Ground-state bootstrap of a Fermi–Pasta–Ulam–Tsingou chain with fixed ends

On the whole of ℝ², with ħ = 1, H = ½(p_x² + p_y²) + V and
  V = 0.25[x³ + (y − x)³ − y³] + 0.1[x⁴ + (y − x)⁴ + y⁴] + 0.5x².
Bound the ground energy E₀ on both sides.

Bounds, including derived ones, are rounded outwards (lower ones down, upper ones up). Widths and growth factors come from the printed numbers, and keep two significant digits.

Expanded, V = 0.2x⁴ − 0.4x³y + 0.6x²y² − 0.4xy³ + 0.2y⁴ + 0.75x²y − 0.75xy² + 0.5x². The partial derivatives of V are
  V_x = 0.8x³ − 1.2x²y + 1.2xy² − 0.4y³ + 1.5xy − 0.75y² + x
  V_y = −0.4x³ + 1.2x²y − 1.2xy² + 0.8y³ + 0.75x² − 1.5xy
Stationarity, ⟨[H, O]⟩ = 0, gives
  O = xp_x: ⟨p_x²⟩ = 0.8⟨x⁴⟩ − 1.2⟨x³y⟩ + 1.2⟨x²y²⟩ − 0.4⟨xy³⟩ + 1.5⟨x²y⟩ − 0.75⟨xy²⟩ + ⟨x²⟩
  O = yp_y: ⟨p_y²⟩ = −0.4⟨x³y⟩ + 1.2⟨x²y²⟩ − 1.2⟨xy³⟩ + 0.8⟨y⁴⟩ + 0.75⟨x²y⟩ − 1.5⟨xy²⟩
  O = p_x: 0.8⟨x³⟩ − 1.2⟨x²y⟩ + 1.2⟨xy²⟩ − 0.4⟨y³⟩ + 1.5⟨xy⟩ − 0.75⟨y²⟩ + ⟨x⟩ = 0
  O = p_y: −0.4⟨x³⟩ + 1.2⟨x²y⟩ − 1.2⟨xy²⟩ + 0.8⟨y³⟩ + 0.75⟨x²⟩ − 1.5⟨xy⟩ = 0
So E₀ = ⟨ε⟩, with ε = 0.6x⁴ − 1.2x³y + 1.8x²y² − 1.2xy³ + 0.6y⁴ + 1.875x²y − 1.875xy² + x².

Every state has ⟨O†O⟩ ≥ 0, and the ground state also has ⟨O†[H, O]⟩ ≥ 0, as O cannot lower its energy. For O = ∂_x + W, with a polynomial W, these are ⟨P⟩ ≥ 0 and ⟨N⟩ ≥ 0, where
  P = xV_x + W² − W_x, N = ½V_xx − 2WV_x + 0.5|∇W|², and likewise in the other variables.

From below:
  O = ∂_x − 0.11 + 1.3x − 0.15y + 0.11x² + 0.31xy − 0.23y²: P₁ = 0.8121x⁴ − 1.1318x³y + 1.2455x²y² − 0.5426xy³ + 0.0529y⁴ + 0.286x³ + 2.273x²y − 1.441xy² + 0.069y³ + 2.6658x² − 0.4582xy + 0.0731y² − 0.506x − 0.277y − 1.2879
  O = ∂_y + 0.1 − 0.14x + 0.79y + 0.15x² − 0.29xy − 0.14y²: P₂ = 0.0225x⁴ − 0.487x³y + 1.2421x²y² − 1.1188xy³ + 0.8196y⁴ − 0.042x³ + 1.0682x²y − 1.919xy² − 0.2212y³ + 0.0496x² − 0.2792xy + 0.5961y² + 0.262x + 0.438y − 0.78
  ε − 0.5P₁ − 0.5P₂ = 0.1827x⁴ − 0.3906x³y + 0.5562x²y² − 0.3693xy³ + 0.16375y⁴ − 0.122x³ + 0.2044x²y − 0.195xy² + 0.0761y³ − 0.3577x² + 0.3687xy − 0.3346y² + 0.122x − 0.0805y + 1.03395
This equals 0.82 + vᵀGv, where the positive pivots of G's Gaussian elimination show that it is a sum of squares:
  v = (y², xy, x², y, x, 1), G = [0.16375, −0.18465, 0.165, 0.03805, −0.0526, −0.176; −0.18465, 0.2262, −0.1953, −0.0449, 0.0628, 0.201; 0.165, −0.1953, 0.1827, 0.0394, −0.061, −0.191; 0.03805, −0.0449, 0.0394, 0.0174, −0.01665, −0.04025; −0.0526, 0.0628, −0.061, −0.01665, 0.0243, 0.061; −0.176, 0.201, −0.191, −0.04025, 0.061, 0.21395], pivots ≈ 0.16, 0.018, 0.012, 0.0083, 0.0015, 0.0083
Hence E₀ ≥ 0.82.

Give weight 1 to x and y and weight 2 to each momentum. Both conditions, for all O up to a total weight, and stationarity, for products of two such O, form a semidefinite program in the moments. Its least and greatest ⟨H⟩ bound E₀, and its duals are checked exactly. The width between the bounds is relative to the zero-point energy, E₀ − min V ≈ 1.01.

constraints | free moments | lower | upper | width | seconds
⟨V⟩ with position moments only | 14 | −0.0023 | none | — | 0.01
weight 2, without ⟨O†[H, O]⟩ ≥ 0 | 11 | 0.849 | none | — | 0.02
weight 2 (8 operators) | 15 | 0.849 | 1.413 | 0.56 | 0.03
weight 3 (16 operators) | 33 | 1.0098 | 1.039 | 0.029 | 0.1
weight 4 (30 operators) | 50 | 1.012458 | 1.01273 | 2.7×10⁻⁴ | 0.4
weight 5 (50 operators) | 83 | 1.01247037 | 1.01247073 | 3.6×10⁻⁷ | 2
weight 6 (80 operators) | 113 | 1.01247039 | 1.01247040 | 9.9×10⁻⁹ | 8

Trial states give E₀ ≤ 1.056 (Hartree product) and E₀ ≤ 1.01247040 (44 oscillator states a variable). The bootstrap's upper bound passes the first at weight 3.

With constraints left out at weight 4, each bound's distance from the opposite end of the best interval, [1.01247039, 1.01247040], grows by the factor in brackets:

restriction | lower | upper
momenta appear in no product | 1.0033 (×740) | 1.372 (×1400)
no product of two momenta | 1.01231 (×13) | 1.01302 (×2.1)
no O above weight 2 mixes variables | 1.0039 (×690) | 1.040 (×110)
no O of weight 4 acts on x | 1.01182 (×52) | 1.026 (×52)
no O of weight 4 acts on y | 1.0114 (×86) | 1.028 (×60)

The same constraints bound other means. The further columns are uncertified.

mean of | certified at weight 4 | a loose optimum at weight 2, without ⟨O†[H, O]⟩ ≥ 0 | Hartree product state
x | [0.08622, 0.08656] | 0.16 | 0.11
y | [−0.06199, −0.06148] | −0.032 | −0.14
x² | [0.38166, 0.38191] | 0.43 | 0.35
y² | [0.51892, 0.51961] | 0.71 | 0.46
xy | [0.07858, 0.07891] | 0.048 | −0.015
x⁴ | [0.41662, 0.41704] | 0.43 | 0.35
p_x² | [0.71537, 0.71552] | 0.66 | 0.74

The covariance of x and y is in [0.08388, 0.08428], so they are correlated. The variance of x is at least 0.374, so the dipole sum rule makes its polarizability at least 4 × 0.374² ≥ 0.559. The harmonic approximation min V + ½Σω, with min V ≈ −0.0022 and ω ≈ 0.42, 1.08, gives 0.7478, which is provably too low.